Sturmian bounds for H₇⁶⁺ as a piece of the body-centred cubic lattice

Nuclei 1–7, each of charge 1, are fixed at (0,1,1), (1,0,0), (1,2,0), (1,2,2), (2,1,1), (2,3,1) and (3,2,2), in units of 4/√3. An electron in ℝ³, at distances r₁, …, r₇ from them, has H = −½Δ − 1/r₁ − … − 1/r₇ in atomic units. We enclose its ground energy E.

Bounds are rounded outwards (lower ones down, upper ones up), and the ratios Mv/v up for E's lower bound and down for its upper one. Gaps and percentages of −E come from the printed bounds.

The point group C₂ makes the sites within {1,6}, {2,7} and {3,4} equivalent. The table gives the distances Rᵢⱼ, the potential of the other charges Zⱼ, and ⟨H⟩ (rounded up) in each nucleus's own 1s orbital. Distances, overlaps and matrices are shown rounded, but used unrounded.
site | to 1 | to 2 | to 3 | to 4 | to 5 | to 6 | to 7 | Σ Zⱼ/Rᵢⱼ | 1s energy
1 | 0 | 4 | 4 | 4 | 4.62 | 6.53 | 7.66 | 1.25 | −1.74
2 | 4 | 0 | 4.62 | 6.53 | 4 | 7.66 | 8 | 1.13 | −1.62
3 | 4 | 4.62 | 0 | 4.62 | 4 | 4 | 6.53 | 1.34 | −1.83
5 | 4.62 | 4 | 4 | 4 | 0 | 4.62 | 4 | 1.43 | −1.93
Site 5 gives E ≤ −1.93, and merging all 7 units of charge gives E ≥ −24.5.

In the inner product of −½Δ + k²/2, k/rᵢ = Σₙ Pᵢₙ/n, where Pᵢₙ projects on the n² Sturmians of shell n about site i (hydrogen orbitals, all with exponent k). So H ≥ −k²/2 exactly when K = Σ ZᵢPᵢₙ/n is at most k (Birman–Schwinger). Past shell N, replacing 1/n by 1/(N+1) raises K and gives a lower bound on E, while replacing it by 0 gives an upper bound. As Σₙ Pᵢₙ = 1, either leaves a finite matrix.

For N = 1, K ≤ 3.5 + ½Σ ZᵢPᵢ₁, and that sum's nonzero eigenvalues are those of Mᵢⱼ = S(Rᵢⱼ)Zⱼ, with the overlap S(R) = (1+kR)e^(−kR). For a positive v, the top one lies between the least and greatest (Mv)ᵢ/vᵢ (Collatz–Wielandt). At k = 4.1, S(4) = 1.3×10⁻⁶ and the rest are under 0.0005. With v = 1 the greatest ratio is 1.001. So K ≤ 3.5 + 1.001/2 ≤ 4.1, and E ≥ −8.405.
For the upper bound, K ≥ Σ ZᵢPᵢ₁. At k = 1.17, S(4) = 0.053, S(4.62) = 0.029, S(6.53) = 0.0041, S(7.66) = 0.0013 and S(8) = 0.00089. Here are M, with its columns summed over equivalent sites, and a v:
M | 1,6 | 2,7 | 3,4 | 5 | v | Mv/v
1 | 1.004 | 0.054 | 0.105 | 0.029 | 2 | 1.259
2 | 0.054 | 1.001 | 0.033 | 0.053 | 2 | 1.183
3 | 0.105 | 0.033 | 1.029 | 0.053 | 3 | 1.173
5 | 0.058 | 0.105 | 0.105 | 1 | 3 | 1.214
So K reaches 1.173 ≥ 1.17, and E ≤ −0.68445.

More shells, with k tuned, give these bounds in interval arithmetic. Only functions invariant under C₂ are needed, as the ground state is positive.
N | functions | tail 7/(N+1) | lower | upper | gap/(−E) | time
1 | 4 | 7/2 | −8.01 | −0.70 | 360% | 20 ms
2 | 18 | 7/3 | −4.51 | −0.94 | 176% | 20 ms
3 | 50 | 7/4 | −3.13 | −1.28 | 91% | 30 ms
4 | 106 | 7/5 | −2.46 | −1.58 | 43% | 30 ms
6 | 320 | 1 | −2.11 | −1.94 | 8.4% | 90 ms
8 | 716 | 7/9 | −2.059 | −2.013 | 2.3% | 0.4 s
11 | 1774 | 7/12 | −2.047 | −2.030 | 0.84% | 2.9 s
From N = 6 to 11 the gap falls like N^−3.8. The upper bound passes site 5's −1.93 by N = 6. An uncertified Ritz calculation in 337 Gaussians gives −2.040.

A cut only misprices the weight beyond it. Here, uncertified, are the N = 11 trial state's weights ⟨Pᵢₙ⟩ in percent, the Gaussians' ⟨1/rᵢ⟩ = −∂E/∂Zᵢ, and the same derivative of the N = 2 lower bound.
site | n=1 | 2 | 3 | 4 | 5 | 6 | 7 | n>7 | ⟨1/rᵢ⟩ | at N=2
1 | 2.2 | 4.6 | 11.3 | 22.4 | 27.7 | 18.3 | 6.4 | 7.1 | 0.282 | 1.27
2 | 0.5 | 1.6 | 6.1 | 16.7 | 27.4 | 24.4 | 11.9 | 11.4 | 0.232 | 1.16
3 | 7.8 | 11.1 | 17.8 | 25.0 | 22.2 | 9.3 | 2.4 | 4.4 | 0.380 | 1.34
5 | 24.6 | 22.5 | 19.5 | 16.9 | 10.5 | 2.8 | 1.1 | 2.1 | 0.589 | 1.45
So ⟨−½Δ⟩ ≈ −2.040 + 2×0.282 + 2×0.232 + 2×0.380 + 0.589 ≈ 0.34. Cutting only some sites from 8 shells to 2 drops the lower bound from −2.059 to −2.543 for {2,7} (24% of −E), −2.530 for {1,6} (23%), −2.468 for {3,4} (20%) and −2.172 for {5} (5.6%).

Changing the charge of {2,7}, at N = 8:
charge | E
0.25 | [−1.723, −1.690]
0.5 | [−1.832, −1.795]
0.75 | [−1.944, −1.902]
1 | [−2.059, −2.013]
1.25 | [−2.194, −2.128]
1.5 | [−2.64, −2.24]
E is concave in it, with slope −2⟨1/r₂⟩. So the chords from 1 to 0.25 and 1.25 prove 0.19 ≤ ⟨1/r₂⟩ ≤ 0.362.